Temple and Schur bounds for Mn₂Fe as a triangle

Sites 1, 3 are Mn³⁺ (s = 2); site 2 is Fe³⁺ (s = 5/2). H = Σ J Sᵢ·Sⱼ over 3 bonds (model values, cm⁻¹):
J = 24 on 1–2
J = 20 on 2–3
J = −3 on 1–3
Bound E(S), the lowest energy of total spin S, and find the ground state's spin.

Bounds are rounded outwards (lower ones down, upper ones up), and the squared elements w and the terms of Schur's sum are rounded up. Errors and differences come from the printed numbers.

With S(…) summing spins, H is H₀ = −3 S₁·S₃ + 20 S(1,3)·S₂ plus V = 4 S₁·S₂. If S(1,3) has spin a, H₀ has Kambe's levels ε = −11.5 a(a+1) + 10 S(S+1) − 69.5. Also 4 S₁·S₂ ≥ −4×2×(5/2 + 1) = −28.

By Weyl, a sector's nth level is at least its nth ε − 28; ρ is this bound for n = 2. Its first Kambe state has ⟨H⟩ = η ≥ E, where each bond of V adds J × projection factors × the dot product of the groups it joins. V's squared elements w to other states follow from 6j symbols, and only nonzero ones are listed. Temple gives E ≥ η − Σw/(ρ − η) if η < ρ. The Schur complement gives E ≥ L if L < ρ and Σ w/(ε − 28 − L) ≤ η − L.

S = 3/2, 4 multiplets: a = 4 at ε = −262, 3 at −170, 2 at −101, 1 at −55.
  η = −262 + 4×(1/2)×(−25/2) = −287, and ρ = −198.
  To a = 3 at −170: w = 4²×135/112 < 19.29
  Temple: E ≥ −287 − 19.29/89 ≥ −287.217.
  Schur: L = −287.217 works, as 19.29/89.217 ≤ 0.2163 ≤ 0.217.

S = 5/2, 5 multiplets: a = 4 at ε = −212, 3 at −120, 2 at −51, 1 at −5, …
  η = −212 + 4×(1/2)×(−10) = −232, and ρ = −148.
  To a = 3 at −120: w = 4²×20/7 < 45.72
  Temple: E ≥ −232 − 45.72/84 ≥ −232.545.
  Schur: L = −232.541 works, as 45.72/84.541 ≤ 0.5409 ≤ 0.541.

Diagonalization certifies −287.193131 ≤ E(3/2) ≤ −287.193130. Errors from that upper end, relative to η − E ≈ −287 + 287.19313 = 0.19313, with Schur and Ritz keeping the lowest Kambe states exactly:
  Weyl: ≥ −290 (1453%)
  Temple: ≥ −287.217 (12%)
  1 state: ≥ −287.217 (12%), ≤ −287 (100%)
  2 states: ≥ −287.193199 (0.036%), ≤ −287.19248 (0.34%)
  3 states: ≥ −287.193131 (<0.01%), ≤ −287.193129 (<0.01%)
Second-order perturbation theory, −287 − 19.29/92 ≈ −287.210, is too low by 8.7% of η − E.

For other spins Weyl gives E(1/2) ≥ −228 from a = 3, E(7/2) ≥ −170 from a = 4, E(9/2) ≥ −80 from a = 4, and no less for the rest. So S = 3/2 is lowest, by between −232.541 + 287.19313 = 54.65213 and −232 + 287.193131 = 55.193131 cm⁻¹.